Temple and Schur bounds for Mn₅ as a bow tie

Site 1 is Mn²⁺ (s = 5/2); sites 2, 3, 4, 5 are Mn³⁺ (s = 2). H = Σ J Sᵢ·Sⱼ over 6 bonds (model values, cm⁻¹):
J = 7 on 1–5
J = 6 on 1–2, 1–3, 1–4
J = −4 on 2–3, 4–5
Bound E(S), the lowest energy of total spin S, and find the ground state's spin.

Bounds are rounded outwards (lower ones down, upper ones up), and the squared elements w and the terms of Schur's sum are rounded up. Errors and differences come from the printed numbers.

With S(…) summing spins, H is H₀ = −4 S₂·S₃ − 4 S₄·S₅ + 6 S₁·S(2,3,4,5) plus V = S₁·S₅. If S(2,3), S(4,5) and S(2,3,4,5) have spins a, b and c, H₀ has Kambe's levels ε = −2 a(a+1) − 2 b(b+1) − 3 c(c+1) + 3 S(S+1) + 21.75. Also S₁·S₅ ≥ −2×(5/2 + 1) = −7.

By Weyl, a sector's nth level is at least its nth ε − 7; ρ is this bound for n = 2. Its first Kambe state has ⟨H⟩ = η ≥ E, where each bond of V adds J × projection factors × the dot product of the groups it joins. V's squared elements w to other states follow from 6j symbols, and only nonzero ones are listed. Temple gives E ≥ η − Σw/(ρ − η) if η < ρ. The Schur complement gives E ≥ L if L < ρ and Σ w/(ε − 7 − L) ≤ η − L.

S = 11/2, 52 multiplets: (a, b, c) = (4, 4, 8) at ε = −167, (4, 4, 7) at −119, (3, 4, 7) at −103, (4, 3, 7) at −103, …
  η = −167 + 1×(1/4)×(−45/2) = −172.625, and ρ = −126.
  To (4, 4, 7) at −119: w < 0.974
  To (4, 3, 7) at −103: w < 1.948
  Temple: E ≥ −172.625 − 2.922/46.625 ≥ −172.6877.
  Schur: L = −172.677 works, as 0.974/46.677 + 1.948/62.677 ≤ 0.02087 + 0.03108 = 0.05195 ≤ 0.052.

S = 9/2, 67 multiplets: (a, b, c) = (4, 4, 7) at ε = −152, (3, 4, 7) at −136, (4, 3, 7) at −136, (4, 4, 6) at −110, …
  η = −152 + 1×(1/4)×(−20) = −157, and ρ = −143.
  To (4, 3, 7) at −136: w < 1.0205
  To (4, 4, 6) at −110: w < 1.7308
  To (4, 3, 6) at −94: w < 1.5895
  Temple: E ≥ −157 − 4.3408/14 ≥ −157.3101.
  Schur: L = −157.1436 works, as 1.0205/14.1436 + 1.7308/40.1436 + 1.5895/56.1436 ≤ 0.072153 + 0.043116 + 0.028312 = 0.143581 ≤ 0.1436.

Diagonalization certifies −172.673189 ≤ E(11/2) ≤ −172.673188. Errors from that upper end, relative to η − E ≈ −172.625 + 172.673188 = 0.048188, with Schur and Ritz keeping the lowest Kambe states exactly:
  Weyl: ≥ −174 (2753%)
  Temple: ≥ −172.6877 (30%)
  1 state: ≥ −172.677 (7.9%), ≤ −172.625 (100%)
  2 states: ≥ −172.6750 (3.8%), ≤ −172.6444 (60%)
  4 states: ≥ −172.673193 (0.010%), ≤ −172.673125 (0.13%)
Second-order perturbation theory, −172.625 − 0.974/48 − 1.948/64 ≈ −172.6757, is too low by 5.2% of η − E.

For other spins Weyl gives E(7/2) ≥ −144 from (4, 4, 6), E(13/2) ≥ −135 from (4, 4, 8), E(5/2) ≥ −129 from (4, 4, 5), and no less for the rest. So S = 11/2 is lowest, by between −157.1436 + 172.673188 = 15.529588 and −157 + 172.673189 = 15.673189 cm⁻¹.